Bazley's bounds for a two-electron quantum dot

Two electrons in ℝ² have H = ½(p₁² + p₂² + r₁² + r₂²) + V in oscillator units, with V = 2/r at distance r. In effective atomic units that is ω = 1/4. E is the lowest level with relative angular momentum 2 (a singlet) and an unexcited centre of mass.

Bounds are rounded outwards (lower ones down, upper ones up). Gaps and other percentages come from the printed numbers.

Write the state as f(r) times the free r² exp(−r²/4). On f, H = 4 + K + V, and means ⟨…⟩ have the weight r⁵ exp(−r²/2). Here Krᵏ = k rᵏ − k(k + 4) rᵏ⁻², so Kr² = −12 + 2r² and Kr⁴ = −32r² + 4r⁴. ⟨Krᵏ⟩ = 0 and ⟨r⟩ = μ = (15/8)√(π/2) ≈ 2.349964 give ⟨r⁻¹⟩ = (1/5)μ, ⟨r²⟩ = 6, ⟨r³⟩ = 7μ, ⟨r⁴⟩ = 48, ⟨r⁵⟩ = 63μ, ⟨r⁶⟩ = 480, ⟨r⁷⟩ = 693μ, ⟨r⁸⟩ = 5760 and ⟨r⁹⟩ = 9009μ.

K has eigenfunctions f₀ = 1, f₁ = 1 − (1/6)r² and f₂ = 1 − (1/3)r² + (1/48)r⁴, at 0, 2 and 4, and ⟨f₁²⟩ = ⟨1 − (1/3)r² + (1/36)r⁴⟩ = 1 − 2 + 4/3 = 1/3 and ⟨f₂²⟩ = ⟨1 − (2/3)r² + (11/72)r⁴ − (1/72)r⁶ + (1/2304)r⁸⟩ = 1 − 4 + 22/3 − 20/3 + 5/2 = 1/6. If P projects on the first n, Schwarz's inequality gives Bazley's V ≥ P(PV⁻¹P)⁻¹P. K plus this smaller operator is an n × n matrix with all other levels untouched, so its levels are lower bounds. V⁻¹ = r/2 needs
⟨f₀|r|f₀⟩ = ⟨r⟩ = μ
⟨f₀|r|f₁⟩ = ⟨r − (1/6)r³⟩ = μ − (7/6)μ = −(1/6)μ
⟨f₁|r|f₁⟩ = ⟨r − (1/3)r³ + (1/36)r⁵⟩ = μ − (7/3)μ + (7/4)μ = (5/12)μ
⟨f₀|r|f₂⟩ = ⟨r − (1/3)r³ + (1/48)r⁵⟩ = μ − (7/3)μ + (21/16)μ = −(1/48)μ
⟨f₁|r|f₂⟩ = ⟨r − (1/2)r³ + (11/144)r⁵ − (1/288)r⁷⟩ = μ − (7/2)μ + (77/16)μ − (77/32)μ = −(3/32)μ
⟨f₂|r|f₂⟩ = ⟨r − (2/3)r³ + (11/72)r⁵ − (1/72)r⁷ + (1/2304)r⁹⟩ = μ − (14/3)μ + (77/8)μ − (77/8)μ + (1001/256)μ = (187/768)μ.
Normalized, V⁻¹ ≈ [[1.175, −0.3392, −0.05996], [−0.3392, 1.469, −0.4673], [−0.05996, −0.4673, 1.717]], which is inverted before rounding.
n = 1 gives the level 2/(μ) ≈ 0.851 < 2, so E − 4 ≥ 0.851.
For n = 2, inverting and adding K gives [[0.912, 0.211], [0.211, 2.729]], with lowest eigenvalue 1.8205 − √(0.9085² + 0.211²) ≈ 0.888 < 4, so E − 4 ≥ 0.887.
For n = 3, inverting and adding K gives [[0.927, 0.246, 0.099], [0.246, 2.811, 0.229], [0.099, 0.229, 4.648]], with lowest eigenvalue 0.894 < 6, so E − 4 ≥ 0.894.

From above, ⟨1/r − (1/6)r⟩ = (1/5)μ − (1/6)μ = (1/30)μ and ⟨1/r − (1/3)r + (1/36)r³⟩ = (1/5)μ − (1/3)μ + (7/36)μ = (11/180)μ give the Ritz matrix [[0.9400, 0.2714], [0.2714, 2.8617]], with lowest eigenvalue 1.90085 − √(0.96085² + 0.2714²) ≈ 0.902. Here are the bounds on E − 4, with gaps relative to V's shift of this level, about 0.899.
n | lower | upper | gap
1 | 0.851 | 0.940 | 9.9%
2 | 0.887 | 0.903 | 1.8%
4 | 0.8964 | 0.8993 | 0.32%
8 | 0.89836 | 0.89892 | 0.062%
16 | 0.898765 | 0.898865 | 0.011%
32 | 0.898841 | 0.898860 | 0.0021%
The last step divides the gap by 0.011/0.0021 ≈ 5.2 ≈ 2^2.4, and 91% of the rest is the lower bound's, measured from the middle of the final enclosure. Even functions miss the cusp f′(0)/f(0) = 2/5. Inner projections and Rayleigh–Ritz on 4 powers of r, odd ones included (10 ms), give 0.898858268 ≤ E − 4 ≤ 0.898858292. Altogether 4.898858268 ≤ E ≤ 4.898858292.